Quantum energy of scalar vibrations on a three-dimensional net with coordination 3, 5 and 6 at T = 1/8

The infinite net has sites A, B and C in each cell (r₁,r₂,r₃). The bonds are A–B, A–B(0,1,0), A–C, A–C(0,1,0), A–C(0,0,−1), B–C(1,0,0), C–C(0,1,0) and their translates, where a bare letter means cell 0. Each site has one displacement u, with mass 1. Bonds have energy ½κ(u − u′)², with κ = 1 on every bond. With ħ and Boltzmann's constant 1, bound W, the excess of the quantum over the classical mean energy per mode.

Bounds are rounded outwards (lower ones down, upper ones up), and the gaps between them come from the printed numbers.

W is the mean of g = T(y coth y − 1), y = 4√x, over the eigenvalues x = ω² of D, the matrix of force constants. As a sum of 2Tx/(x + ν²) over Matsubara frequencies ν, g(x) has derivatives of alternating sign. The absolute entries of D map the site weights (2, 1, 3) to (21, 10, 31), at most 21/2 times as much, so x ≤ 21/2.

Summing the squares in a row of Dᵏ gives the diagonal of D²ᵏ.
At A, D²: 5² + 5×1² = 30; D⁴: 30² + 11² + 2×10² + 2×8² + 2×2² + 13×1² = 1370; D⁶: 197² + 101² + 2×85² + 2×57² + 2×26² + 4×15² + 5×14² + 4×13² + 7×2² + 32×1² = 73926.
At B, D²: 3² + 3×1² = 12; D⁴: 12² + 9² + 2×8² + 2² + 11×1² = 368; D⁶: 71² + 61² + 2×57² + 26² + 14² + 6×13² + 2×12² + 2×10² + 6×2² + 26×1² = 17684.
At C, D²: 6² + 6×1² = 42; D⁴: 42² + 3×11² + 2×10² + 9² + 2² + 18×1² = 2430; D⁶: 314² + 2×102² + 101² + 2×85² + 71² + 26² + 2×16² + 4×15² + 4×14² + 6×13² + 2×12² + 7×2² + 30×1² = 153328.

For k = 0, 1, …, the moments mₖ = ⟨xᵏ⟩ begin 1, 14/3, 28, 572/3, 4168/3, 31574/3, 81646, 1929634/3. The means of (21/2 − x)xᵏ begin 35/6, 21, 310/3, 1838/3, 12190/3, 28863.

A Gauss, Radau or Lobatto rule replaces the spectrum by a few weighted nodes with the same moments up to order K, fixing none, one or both ends of x's range as nodes. The others are the roots of a polynomial that is orthogonal under the weight which vanishes at those ends. The rule integrates a Hermite interpolant of g, whose remainder has one sign, so rules with a node at 0 give lower bounds and the others upper bounds.
K = 1: Lobatto gives (5/9) g(0) + (4/9) g(21/2), so W ≥ 0.664.
   Gauss gives g(14/3), so W ≤ 0.956.
K = 2: Radau gives (2/9) g(0) + (7/9) g(6), so W ≥ 0.855.
   Radau gives (175/207) g(18/5) + (32/207) g(21/2) ≈ 0.6964 + 0.2311, so W ≤ 0.928.
K = 3: Lobatto gives (208/1395) g(0) + 0.7649 g(310/63) + (544/6327) g(21/2) ≈ 0 + 0.7528 + 0.1286, so W ≥ 0.881.
   Gauss, from the roots of 14x² − 135x + 238, gives 0.5310 g(2.322) + 0.4690 g(7.321) ≈ 0.3382 + 0.5759, so W ≤ 0.915.
K = 4: Radau, from the roots of 119x² − 1288x + 2866, gives (281/4299) g(0) + 0.5531 g(3.131) + 0.3815 g(7.693) ≈ 0 + 0.420 + 0.481, so W ≥ 0.901.
   Radau, from the roots of 1456x² − 12635x + 19694, gives 0.4552 g(2.037) + 0.51324 g(6.6412) + 0.03152 g(21/2) ≈ 0.2679 + 0.5972 + 0.0471, so W ≤ 0.913.
K = 5: Lobatto, from the roots of 9847x² − 99095x + 200328, gives 0.049970 g(0) + 0.51111 g(2.8014) + 0.424296 g(7.26205) + 0.014627 g(21/2) ≈ 0 + 0.36384 + 0.51866 + 0.02187, so W ≥ 0.9043.
   Gauss, from the roots of 562x³ − 7746x² + 29573x − 28274, gives 0.2737 g(1.447) + 0.4210 g(4.359) + 0.3053 g(7.977) ≈ 0.1304 + 0.3869 + 0.3930, so W ≤ 0.9103.
K = 6: Radau, from the roots of 134x³ − 2018x² + 8903x − 10862, gives 0.02480 g(0) + 0.3506 g(2.023) + 0.3489 g(4.962) + 0.27567 g(8.0748) ≈ 0 + 0.2055 + 0.3450 + 0.3572, so W ≥ 0.9077.
   Radau, from the roots of 630650x³ − 8250506x² + 29352485x − 25753394, gives 0.235334 g(1.314) + 0.423272 g(4.0016) + 0.336975 g(7.767) + 0.00441884 g(21/2) ≈ 0.10549 + 0.37045 + 0.42744 + 0.00661, so W ≤ 0.9100.

Gaps are relative to the last row's midpoint, W ≈ 0.909, and some odd K are skipped.
K | W ≥ | W ≤ | gap/W
6 | 0.9077 | 0.9100 | 0.25%
7 | 0.9082 | 0.9096 | 0.15%
8 | 0.90880 | 0.90949 | 0.076%
10 | 0.90913 | 0.90933 | 0.022%
12 | 0.909208 | 0.909274 | 0.0073%
14 | 0.909235 | 0.909257 | 0.0024%
16 | 0.9092439 | 0.9092509 | 0.00077%
These rules and 16 exact moments took 0.1 s. The Wigner–Kirkwood series begins 28/9 − 896/45 + 585728/2835 − 34144256/14175 ≈ −2219, with growing terms. Over a range of T, K = 8 gives:
T | W ≥ | W ≤
1/2 | 0.584648 | 0.584649
1/4 | 0.787828 | 0.787879
1/8 | 0.90880 | 0.90949
1/16 | 0.9704 | 0.9720
1/32 | 1.0013 | 1.0032

Taking diagonal elements on A alone, with moments 1, 5, 30, 197, 1370, 9919, …, bounds its kinetic energy per coordinate: 0.5404477 ≤ ⟨p²/2m⟩ ≤ 0.5404509, where classically it is 1/16.